Gap of a frustration-free condensate with 3 modes

N bosons with annihilators a, b, c have the Hamiltonian H/N, where H = B₁†B₁ + 2B₂†B₂ + 3B₃†B₃ + 3B₄†B₄ + 3B₅†B₅ + B₆†B₆ and
B₁ = a² − ac
B₂ = a² − bc
B₃ = ab − bc
B₄ = ab − c²
B₅ = ac − bc
B₆ = b² − bc
Bound the least nonzero level Δ as N → ∞.

All bounds are rounded outwards (lower ones down, upper ones up). The percentage width comes from the printed bounds.

H is a sum of positive terms hᵢⱼ, one for each pair of particles. On monomials in the creation operators it acts by differentiation, and is an integer matrix. Two particles: H = [[6,0,−1,0,−2,0], [0,6,0,0,−3,−6], [−2,0,4,0,−3,0], [0,0,0,2,−1,0], [−4,−3,−3,−2,9,0], [0,−3,0,0,0,6]] on a²,ab,ac,b²,bc,c². So a pair term has norm at most 13.019.

Upper bounds. A condensate φ on which every B vanishes has zero energy. Move one boson to an eigenvector of the weighted sum of ∇B∇Bᵀ/|φ|². That state is an eigenstate of H/N up to an error of order 1/√N, so each nonzero eigenvalue x is at least Δ. For example, by amplitudes a:b:c,
1:1:1 has [[18,−4,−14], [−4,9,−5], [−14,−5,19]]/3, x(3x² − 46x + 146) = 0, so Δ ≤ (23 − √91)/3 ≤ 4.4869.

Lower bounds. H² sums products of pair terms that coincide (≥ 0), share one particle (T) or are disjoint (R ≥ 0). If T + tR ≥ κH for n particles and some fixed t, averaging over the n-subsets of N particles gives T + tR(n − 3)/(N − 3) ≥ κH(N − 2)/(n − 2). For large N the left side is at most H², so Δ ≥ κ/(n − 2). For n = 3, κ is the least generalized eigenvalue away from the zero mode. On the class of connected states on which H acts:
a³,a²b,a²c,ab²,abc,ac²,b³,b²c,bc²,c³: H = [[18,0,−2,0,−2,0,0,0,0,0], [0,18,0,0,−4,−6,0,−4,0,0], [−6,0,14,0,−3,−2,0,0,−4,0], [0,0,0,14,−1,0,0,−6,−6,0], [−12,−8,−6,−2,19,0,0,−6,−6,−18], [0,−6,−2,0,0,14,0,0,−6,0], [0,0,0,0,0,0,6,−2,0,0], [0,−4,0,−6,−3,0,−6,20,−2,0], [0,0,−4,−6,−3,−6,0,−2,24,0], [0,0,0,0,−3,0,0,0,0,18]], T = [[222,4,−44,0,−41,4,0,12,20,36], [12,236,18,14,−87,−120,12,−74,68,72], [−132,18,146,24,−46,−24,0,22,−68,54], [0,14,24,138,5,36,18,−96,−138,18], [−246,−174,−92,10,328,60,18,−114,−120,−450], [12,−120,−24,36,30,164,0,30,−150,0], [0,4,0,6,3,0,30,−30,4,0], [36,−74,22,−96,−57,30,−90,262,−30,54], [60,68,−68,−138,−60,−150,12,−30,414,0], [36,24,18,6,−75,0,0,18,0,216]], κ = 2.368
So Δ ≥ 2.36.

Lower bounds on Δ as n grows. Knabe's version uses only the n-particle gap ε and the pair term's norm, and the other columns are κ/(n − 2):
n | largest matrix | gap ε of H ≥ | Knabe (ε − 13.019)/(n − 2) | t = 0 | t = 1 | t = 100 | seconds
3 | 10 | 5.368 | none | 2.36 | 2.36 | 2.36 | 0.03
4 | 15 | 9.63 | none | 2.53 | 2.90 | 4.426 | 0.02
5 | 21 | 14.4 | 0.460 | 2.59 | 3.24 | 4.459 | 0.03
7 | 36 | 24.01 | 2.1982 | 2.65 | 3.64 | 4.473 | 0.03
10 | 66 | 37.82 | 3.10 | 2.68 | 3.93 | 4.4795 | 0.06
15 | 136 | 60.44 | 3.64 | 2.71 | 4.14 | 4.4826 | 0.1
25 | 351 | 105.4 | 4.01 | 2.72 | 4.29 | 4.4845 | 0.6

So 4.4845 ≤ Δ ≤ 4.4869, a width of 0.053% of the upper bound. A worst state (uncertified) at n = 25, t = 100 has mean composition 33:35:32%, against 33:33:33% (100% in all before rounding) for the best condensate above.